A quantum dot of eleven unit cubes in two layers

Layer 1:
A B C
D E F

Layer 2:
G H ·
I J K

Layers are stacked along z, with x to the right and y up the page. Bound the lowest eigenvalue λ of the continuum −∇² in the union of A to K, with ψ = 0 on its surface. Then bound the probabilities of some well-occupied cubes.

Bounds, including those on probabilities, are rounded outwards (lower ones down, upper ones up). Gaps and the probabilities' ranges come from the printed bounds.

Enlarging the dot lowers λ, so the enclosing 3×2×2 box gives λ ≥ π²(1/9 + 1/4 + 1/4) ≥ 6.031. The ball of the same volume 11, with a radius just under 1.3797, lies lower too (Faber–Krahn), so λ ≥ π²/1.3797² ≥ 5.184. Along a wall-to-wall chord of length ℓ, the kinetic energy is at least π²/ℓ² per unit probability. Summed over the axis-parallel chords through a point, 1/ℓ² is 1/9 + 1/4 + 1/4 = 11/18 in A, B, D, E, F, I and J; 1/4 + 1/4 + 1/4 = 3/4 in G and H; 1/9 + 1/4 + 1 = 49/36 in C and K. So λ ≥ 11π²/18 ≥ 6.031.

A plane section, which costs at least its own lowest level (certified separately), can replace two of the chords. Each cube then pays for its section and for the chord normal to it.

normal | sections and their lower bounds | a cheapest cube | λ ≥
x | ADGI, BEHJ 4.93; CFK 9.58 | A: 4.93 + π²/9 | 6.02
y | DEFIJK 3.56; ABCGH 4.69 | D: 3.56 + π²/4 | 6.02
z | ABCDEF 3.56; GHIJK 4.69 | A: 3.56 + π²/4 | 6.02

The inscribed 2×2×2 box ABDEGHIJ gives λ ≤ 3π²/4 ≤ 7.403. A better trial state mixes the normalized ground states of three boxes, each extended by zero: u₁ on ABDEGHIJ (2×2×2, level 7.403), u₂ on ABCDEF (3×2×1, level 13.44) and u₃ on DEFIJK (3×1×2, level 13.44). Where they overlap, (∫uᵢuⱼ, ∫∇uᵢ·∇uⱼ) is (0.486, 2.94) for u₁u₂ and u₁u₃; (0.360, 2.18) for u₂u₃. These are rounded to the safe side, and ψ = 10u₁ + u₂ + u₃ has ∫ψ² ≥ 122.16 and ∫|∇ψ|² ≤ 889.14, so λ ≤ 7.279.

Hersch's method gives each shared face its own number p, and adds p∫ψ² over that face to the energy on one side and −p∫ψ² on the other, which changes nothing in total. Each cube then separates into intervals with these Robin coefficients at their ends (∞ at walls), and λ is at least the lowest cube's level. The table gives each interval's two coefficients and its ground state, with rounded constants and coordinates measured within the cube, and adds up the exact levels, each rounded down.

cube | x ends: ground state | y | z | level ≥
A | (∞, −0.27): sin(1.38x) | (0, ∞): cos(πy/2) | (∞, −0.04): sin(1.54z) | 1.89 + 2.46 + 2.38 = 6.73
B | (0.27, 1.97): sin(1.23(1−x) + 0.56) | (−0.14, ∞): sin(1.48(1−y)) | (∞, 0.31): sin(1.75z) | 1.51 + 2.17 + 3.05 = 6.73
C | (−1.97, ∞): sinh(1.88(1−x)) | (−0.85, ∞): sin(0.661(1−y)) | (∞, ∞): sin(πz) | −3.54 + 0.43 + 9.86 = 6.75
D | (∞, −0.3): sin(1.35x) | (∞, 0): sin(πy/2) | (∞, 0): sin(πz/2) | 1.82 + 2.46 + 2.46 = 6.74
E | (0.3, 1.33): cos(1.13x − 0.26) | (∞, 0.14): sin(1.66y) | (∞, 0.14): sin(1.66z) | 1.27 + 2.73 + 2.73 = 6.73
F | (−1.33, ∞): sinh(1.03(1−x)) | (∞, 0.85): sin(1.98y) | (∞, 0.85): sin(1.98z) | −1.06 + 3.90 + 3.90 = 6.74
G | (∞, −0.37): sin(1.29x) | (0.04, ∞): sin(1.60(1−y)) | (0.04, ∞): sin(1.60(1−z)) | 1.66 + 2.54 + 2.54 = 6.74
H | (0.37, ∞): sin(1.78(1−x)) | (−0.31, ∞): sin(1.34(1−y)) | (−0.31, ∞): sin(1.34(1−z)) | 3.15 + 1.80 + 1.80 = 6.75
I | (∞, −0.27): sin(1.38x) | (∞, −0.04): sin(1.54y) | (0, ∞): cos(πz/2) | 1.89 + 2.38 + 2.46 = 6.73
J | (0.27, 1.97): sin(1.23(1−x) + 0.56) | (∞, 0.31): sin(1.75y) | (−0.14, ∞): sin(1.48(1−z)) | 1.51 + 3.05 + 2.17 = 6.73
K | (−1.97, ∞): sinh(1.88(1−x)) | (∞, ∞): sin(πy) | (−0.85, ∞): sin(0.661(1−z)) | −3.54 + 9.86 + 0.43 = 6.75

Hence λ ≥ 6.73, set by A, B, E, I and J, which beats the planes' 6.02. Subdividing tightens this. Each row below uses the optimal p on its grid for the lower bound, and Rayleigh–Ritz with piecewise triquadratic functions for the upper one. Graded parts grow as 1:3:5 from both ends.

parts per side | numbers p | functions | lower | upper | gap/upper | time
1 | 17 | 37 | 6.75 | 7.05 | 4.3% | 8 ms
2 equal | 200 | 475 | 6.81 | 6.97 | 2.3% | 30 ms
4 equal | 1856 | 4663 | 6.879 | 6.950 | 1.0% | 0.4 s
4 graded | 1856 | 4663 | 6.897 | 6.945 | 0.69% | 0.5 s
6 graded | 6552 | 16787 | 6.917 | 6.942 | 0.36% | 3.1 s

Add a potential ±v where the ground state has probability P. As a trial state it gives λ(±v) ≤ λ ± vP, so with λ ≤ 6.942, Hersch's lower bounds on λ(+v) and λ(−v) confine P.

place | v | λ(+v) ≥ | λ(−v) ≥ | proved range of P | best trial state
E | 2 | 7.200 | 6.510 | 12.9% to 21.6% | 16.9%
B | 2 | 7.162 | 6.560 | 11.0% to 19.1% | 14.7%
H | 2 | 7.111 | 6.630 | 8.4% to 15.6% | 11.8%